Intensity-dependent Rabi model with a Kerr term: can a converged truncation be trusted?

A doublet (σz = ±1, σ₊ = σ₋† = |↑⟩⟨↓|) couples to an untruncated oscillator a. In units of a's quantum,
H = a†a + 6σz + 0.001a†²a² + 0.51(a√(a†a) + √(a†a)a†)(σ₊ + σ₋).
Among the states that H connects to |0,↓⟩ (no quanta), the lowest level seems to settle when a few are kept. Is that plateau the sector's ground energy?

Bounds are rounded outwards (lower ones down, upper ones up). Gaps and percentages come from the printed numbers, and the percentage for the plateau is rounded up.

a√(a†a)σ₊ annihilates |0,↓⟩, and √(a†a)a†σ₊ and √(a†a)a†σ₋ alternately generate |0,↓⟩, |1,↑⟩, |2,↓⟩, |3,↑⟩, |4,↓⟩, …. In this chain d(n) = ⟨n|H|n⟩ and β(n) = ⟨n−1|H|n⟩², counting sites from 0.
|2j,↓⟩: d(2j) = 2j − 6 + 0.001(2j)(2j−1) = 0.004j² + 1.998j − 6, β(2j) = 0.2601(2j)².
|2j+1,↑⟩: d(2j+1) = (2j+1) + 6 + 0.001(2j+1)(2j) = 0.004j² + 2.002j + 7, β(2j+1) = 0.2601(2j+1)².
Thus d = −6, 7, −3.998, 9.006, −1.988, 11.02, 0.03, 13.042, … and β = 0, 0.2601, 1.0404, 2.3409, 4.1616, 6.5025, 9.3636, 12.7449, ….

Cut after sites 1, 2, 3, 4, 6 and 8, the chain gives the upper bounds −6.01997699, −6.02079725, −6.02086870, −6.02087447, −6.02087520 and −6.02087521.

Further along, a flat wave of alternating sign has about this energy:
n | (d(n) + d(n+1))/2 | β(n+1) | β(n+2) | mean d minus both √β
2 | 2.504 | 2.3409 | 4.1616 | −1.07
4 | 4.516 | 6.5025 | 9.3636 | −1.09
10 | 10.6 | 31.4721 | 37.4544 | −1.13
20 | 20.9 | 114.7041 | 125.8884 | −1.03
40 | 42.1 | 437.2281 | 458.8164 | −0.230
100 | 110.5 | 2653.2801 | 2706.0804 | 6.97
200 | 240.5 | 10508.3001 | 10613.1204 | 35.0
400 | 560.5 | 41824.3401 | 42033.2004 | 151

For any weight q > 0, a link can lower the energy by at most qψ(n)² + (β/q)ψ(n−1)², by a completed square. So H ≥ diag R, with R(n) = d(n) − q(n) − β(n+1)/q(n+1) and q(0) = 0. The weights q(2j) = 0.6(2j) and q(2j+1) = 0.75(2j+1) give
R(2j) = 0.004j² + 1.998j − 6 − 0.6(2j) − 0.3468(2j+1) = 0.004j² + 0.1044j − 6.3468,
R(2j+1) = 0.004j² + 2.002j + 7 − 0.75(2j+1) − 0.4335(2j+2) = 0.004j² − 0.365j + 5.383.
So the lowest energy is E ≥ R(0) = −6.3468.

Now keep up to 6 sites exact. Beyond site 5, R(n) ≥ R(6) = −5.9976 ≥ x = −6.02089, so there the pivots of H − x, eliminated inwards by p(n) = d(n) − x − β(n+1)/p(n+1), are at least q(n). From q(6) = 3.6, rounding down:
p(5): 17.04089 − 9.3636/3.6 → 14.43989
p(4): 4.03289 − 6.5025/14.43989 → 3.58257
p(3): 15.02689 − 4.1616/3.58257 → 13.86526
p(2): 2.02289 − 2.3409/13.86526 → 1.85405
p(1): 13.02089 − 1.0404/1.85405 → 12.45974
p(0): 0.02089 − 0.2601/12.45974 → 0.00001
All are positive, so E ≥ −6.02089. Each row below is a separate certificate, whose pivots keep more digits than the worked ones. With S = d(0) − E ≈ 0.0209:
last site kept | lower (pivots) | upper (chain cut there) | gap/S | time
1 | −6.24 (tail) | −6.01 | 11 | 4 ms
2 | −6.13 (tail) | −6.02 | 5.3 | 4 ms
3 | −6.13 (tail) | −6.02 | 5.3 | 4 ms
4 | −6.0208795 | −6.0208744 | 2.4e-4 | 4 ms
5 | −6.02087527 | −6.02087512 | 7.2e-6 | 4 ms
(tail): set by the least R further out.

So the plateau is the lowest level, to within 0.0003% of S. The last trial state peaks on site 0, |0,↓⟩, with ⟨a†a⟩ ≈ 0.00271 and ⟨σz⟩ ≈ −0.997 (uncertified). The first bound is short by 1559% of S.